Building the Kantorovich potential of five electrons on 11 sites of a honeycomb lattice

A finite lattice model has five electrons, at most one per site. Along two unit vectors at 60°, the sites are A (3,0), B (1,1), C (2,1), D (4,1), E (5,1), F (0,2), G (2,2), H (3,2), J (0,3), K (1,3), L (1,4):

      A
   B C   D E
  F   G H
   J K
      L

The softened Coulomb pair energy 300/√(r² + 9) is rounded to w = 95, 87, 83, 75, 71, 65, 64, 60, 57, 55 at squared distances r² = 1, 3, 4, 7, 9, 12, 13, 16, 19, 21. The mean occupations are ρ = A 0.6, B 0.35, C 0.35, D 0.3, E 0.5, F 0.6, G 0.3, H 0.7, J 0.35, K 0.4, L 0.55. A plan is a mixture of configurations (lists of occupied sites) with these means, and V is the least mean repulsion of any plan. No quantum state with these occupations has less.

The pair energies are
   B  C  D  E  F  G  H  J  K  L
A 87 95 87 75 75 87 83 71 75 65
B    95 71 60 95 87 75 87 83 71
C       83 71 87 95 87 83 87 75
D          95 64 87 95 65 75 71
E             55 75 87 57 65 64
F                83 71 95 87 75
G                   95 87 95 87
H                      75 87 83
J                         95 87
K                            95

Given any potential u on the sites, call a configuration's repulsion minus its sum of u its net energy. If c is the lowest of the 462 net energies, averaging gives V ≥ c + Σ u_i ρ_i. Start from the Fermi–Amaldi potential, 4/5 of Σ_{j≠i} w_ij ρ_j, rounded: u = A 278, B 300, C 318, D 301, E 254, F 271, G 330, H 285, J 297, K 309, L 273. The lowest is BDEGJ, with c = 771 − 300 − 301 − 254 − 330 − 297 = −711, so V ≥ −711 + 1439.2 = 728.2.

If every lowest configuration has at most k electrons in a set S, but ρ(S) > k, raising u on S by δ gains δ(ρ(S) − k), until a fuller configuration ties. Each step scans many sets for an S with a large gain. It lists the configurations that are lowest, then one that ties with them soonest and its present net energy. A site written twice counts double, and is raised by 2δ.
1. S = FH has ρ = 1.3 but gets none from BDEGJ. DEFGJ has 1 there, at 763 − 301 − 254 − 271 − 330 − 297 = −690, so δ = 21. Now u = (278, 300, 318, 301, 254, 292, 330, 306, 297, 309, 273), c = −711, V ≥ 755.5.
2. S = AEHL has ρ = 2.35 but gets 1 from BDEGJ, DEFGJ. BEGHJ has 2 there, at 785 − 300 − 254 − 330 − 306 − 297 = −702, so δ = 9. Now u = (287, 300, 318, 301, 263, 292, 330, 315, 297, 309, 282), c = −720, V ≥ 767.65.
3. S = A has ρ = 0.6 but gets none from BDEGJ, BEGHJ, DEFGJ. AEFGL has 1 there, at 741 − 287 − 263 − 292 − 330 − 282 = −713, so δ = 7. Now u = (294, 300, 318, 301, 263, 292, 330, 315, 297, 309, 282), c = −720, V ≥ 771.85.
4. S = ACGHJKL has ρ = 3.25 but gets at most 3 from AEFGL, BDEGJ, BEGHJ, DEFGJ. ACEJL has 4 there, at 743 − 294 − 318 − 263 − 297 − 282 = −711, so δ = 9. Now u = (303, 300, 327, 301, 263, 292, 339, 324, 306, 318, 291), c = −747, V ≥ 774.1.
5. S = ABCDEFHK has ρ = 3.8 but gets at most 3 from ACEJL, ACHJL, AEFGL, AEGJK, AEGJL, BEGHJ, CEGHJ. ADFHJ has 4 there, at 781 − 303 − 301 − 292 − 324 − 306 = −745, so δ = 2. Now u = (305, 302, 329, 303, 265, 294, 339, 326, 306, 320, 291), c = −753, V ≥ 775.7.
6. S = BKL has ρ = 1.3 but gets at most 1 from ACEJL, ACHJL, ADFHJ, AEFGL, AEGJK, BEGHJ, CDFHJ, CEGHJ. BDHJK has 2 there, at 808 − 302 − 303 − 326 − 306 − 320 = −749, so δ = 4. Now u = (305, 306, 329, 303, 265, 294, 339, 326, 306, 324, 295), c = −757, V ≥ 776.9.
7. S = ABCFK has ρ = 2.3 but gets at most 2 from ACEJL, ACHJL, AEFGL, AEGJK, BDHJK, BEGHJ. ABEKL has 3 there, at 740 − 305 − 306 − 265 − 324 − 295 = −755, so δ = 2. Now u = (307, 308, 331, 303, 265, 296, 339, 326, 306, 326, 295), c = −761, V ≥ 777.5.
8. S = ABCDEFH has ρ = 3.4 but gets at most 3 from ABEKL, ACEJK, ACEJL, ACHJL, AEFGK, AEFGL, AEGJK, BDHJK. AEFHK has 4 there, at 760 − 307 − 265 − 296 − 326 − 326 = −760, so δ = 1. Now u = (308, 309, 332, 304, 266, 297, 339, 327, 306, 326, 295), c = −764, V ≥ 777.9.
9. S = ABCDEGH has ρ = 3.1 but gets 3 from ABEKL, ACEJK, ACEJL, ACHJL, AEFGK, AEFGL, AEFHK, BDHJK, CDFHL, CEFHK. BCEHJ has 4 there, at 777 − 309 − 332 − 266 − 327 − 306 = −763, so δ = 1. Now u = (309, 310, 333, 305, 267, 297, 340, 328, 306, 326, 295), c = −767, V ≥ 778.
10. S = ABBFGHHL has ρ = 4.15 but gets at most 4 from ABEKL, ACEJK, ACEJL, ACHJL, AEFGK, AEFGL, AEFHK, BCEHJ, BCEHK, BDHJK, CDFHL, CEFHK. ACFHL has 5 there, at 796 − 309 − 333 − 297 − 328 − 295 = −766, so δ = 1. Now u = (310, 312, 333, 305, 267, 298, 341, 330, 306, 326, 296), c = −771, V ≥ 778.15.

The lowest configurations can now be mixed into ρ, and such a plan attains the bound:
probability | configuration | repulsion | sum of u
0.3 | AEFGL | 75 + 75 + 87 + 65 + 55 + 75 + 64 + 83 + 75 + 87 = 741 | 1512
0.25 | BDHJK | 71 + 75 + 87 + 83 + 95 + 65 + 75 + 75 + 87 + 95 = 808 | 1579
0.15 | ACFHL | 95 + 75 + 83 + 65 + 87 + 87 + 75 + 71 + 75 + 83 = 796 | 1567
0.1 | AEFHK | 75 + 75 + 83 + 75 + 55 + 87 + 65 + 71 + 87 + 87 = 760 | 1531
0.05 | ACHJL | 95 + 83 + 71 + 65 + 87 + 83 + 75 + 75 + 83 + 87 = 804 | 1575
0.05 | BCEHJ | 95 + 60 + 75 + 87 + 71 + 87 + 83 + 87 + 57 + 75 = 777 | 1548
0.05 | BCEHK | 95 + 60 + 75 + 83 + 71 + 87 + 87 + 87 + 65 + 87 = 797 | 1568
0.05 | CDFHL | 83 + 87 + 87 + 75 + 64 + 95 + 71 + 71 + 75 + 83 = 791 | 1562
Hence V = 0.3·741 + 0.25·808 + 0.15·796 + 0.1·760 + 0.05·804 + 0.05·777 + 0.05·797 + 0.05·791 = 778.15, which is 121.28 below the mean field, Σ_{i<j} w_ij ρ_i ρ_j ≈ 899.43. Relative to that 121.28, the gap was 41% initially, 8.7% after step 2, 2.0% after step 5, 0.21% after step 8 and 0.12% after step 9.